Ising octahedron of six spins with a mode that stretches one bond and shortens another

With Pauli matrices X, Y, Z, and no cut-off on the quanta, whose energy is the unit,
H = h + a†a + gV(a + a†), g = 1,
h = 0.5(X₁ + X₂ + X₃ + X₄ + X₅ + X₆) − 0.25(Z₁Z₂ + Z₁Z₃ + Z₁Z₄ + Z₁Z₅ + Z₂Z₃ + Z₂Z₄ + Z₂Z₆ + Z₃Z₅ + Z₃Z₆ + Z₄Z₅ + Z₄Z₆ + Z₅Z₆),
V = −Z₁Z₄ + Z₂Z₄.
Enclose the lowest energy E.

Bounds are rounded outwards (lower ones down, upper ones up). Gaps come from the printed numbers.

h has the lowest level −3.813. With |A|² = A†A, dropping |a + gV|² leaves h − V² ≥ −6.289, where
V² = 2 − 2Z₁Z₂.
The bound ignores the commutators
C = [h, V] = i(Y₁Z₄ + Z₁Y₄ − Y₂Z₄ − Z₂Y₄),
D = [V, C] = −2(X₁ + X₂) − 4X₄ + 4Z₁Z₂X₄,
C†C = 4 − 2(Y₁Y₂ + Z₁Z₂ − X₁X₄ − X₂X₄).

Eigenstates have ⟨[H, Va]⟩ = ⟨(C − V)a − gV²⟩ = 0. Adding cg times this and its adjoint turns the square into |a + g(1 − c)V − gcC|², and leaves h − g²[(1 + c²)V² − c(1 − c)D + c²C†C]. Its lowest level, a lower bound on E for any c, is at least −6.126 at c = 0.02, −6.053 at 0.03, −5.925 at 0.05, −5.950 at 0.1 and −6.301 at 0.15 (near the best of eleven values tried, 20 ms in all). For c = 0.05 the operator is
h − 1.0025V² + 0.0475D − 0.0025C†C = −2.015 + 0.405(X₁ + X₂) + 0.5(X₃ + X₅ + X₆) + 0.31X₄ + 0.005(Y₁Y₂ − X₁X₄ − X₂X₄) + 1.76Z₁Z₂ − 0.25(Z₁Z₃ + Z₁Z₄ + Z₁Z₅ + Z₂Z₃ + Z₂Z₄ + Z₂Z₆ + Z₃Z₅ + Z₃Z₆ + Z₄Z₅ + Z₄Z₆ + Z₅Z₆) + 0.19Z₁Z₂X₄.

The adiabatic bound works with the coordinate q = (a + a†)/2 instead. The zero-point energy of an oscillator of frequency κ gives a†a ≥ (1 − κ²)q² − (1 − κ)/2, and what is left can be minimized at each q. The lowest level of h + 2qV is concave in q, so it lies above its chords, and its slope is at most 4 in size. At q = 0, ±0.4, …, ±2.4 it is at least −3.813, −4.039, −5.102, −6.577, −8.128, −9.702, −11.286. With κ = 0.05 the worst piece is −1.832 − 3.935q + 0.9975q² − 0.475, at q ≈ 1.972, so E ≥ −6.188. A finer and wider grid gives −6.187 at κ = 0.05, and a coherent state at q = 2 gives E ≤ −5.701.

Ritz gives −4.082 with 1 quantum, −4.442 with 2, −5.148 with 4, −5.657 with 8 and −5.7115735 with 16. From below, E ≥ x if every 64×64 pivot Fₙ = h + n − x − (n + 1)g²VFₙ₊₁⁻¹V is positive, where a completed square shows Fₙ ≥ n/2 for large n. With that and Ritz at 32 quanta, E is in [−5.7115824, −5.7115823] (0.2 s). Relative to the shift from h's level (≈ 1.90) the gaps are 30% (square), 11% (commutator) and 25% (adiabatic).

uncertified means | h | V² | D | C†C
lowest level at c = 0 | −2.60 | 3.69 | 8.65 | 5.86
at c = 0.05 | −2.53 | 3.73 | 7.41 | 5.48
Ritz state, with ⟨a†a⟩ ≈ 3.9 | −1.83 | 3.94 | 1.23 | 6.29

As g varies, with the lower bounds on the left:
g | square | commutator (c) | adiabatic (κ) | E | coherent state
0.25 | −3.858 | −3.834 (0.2) | −3.848 (0.93) | [−3.825, −3.824] | −3.812
0.5 | −4.068 | −3.926 (0.2) | −3.963 (0.7) | [−3.876, −3.875] | −3.812
0.75 | −4.788 | −4.357 (0.15) | −4.519 (0.1) | [−4.183, −4.182] | −4.047
1 | −6.289 | −5.925 (0.05) | −6.187 (0.05) | [−5.712, −5.711] | −5.701
1.5 | −11.128 | −10.706 (0.03) | −11.148 (0.05) | [−10.652, −10.651] | −10.650
2 | −18.077 | −17.743 (0.02) | −18.134 (0) | [−17.635, −17.634] | −17.633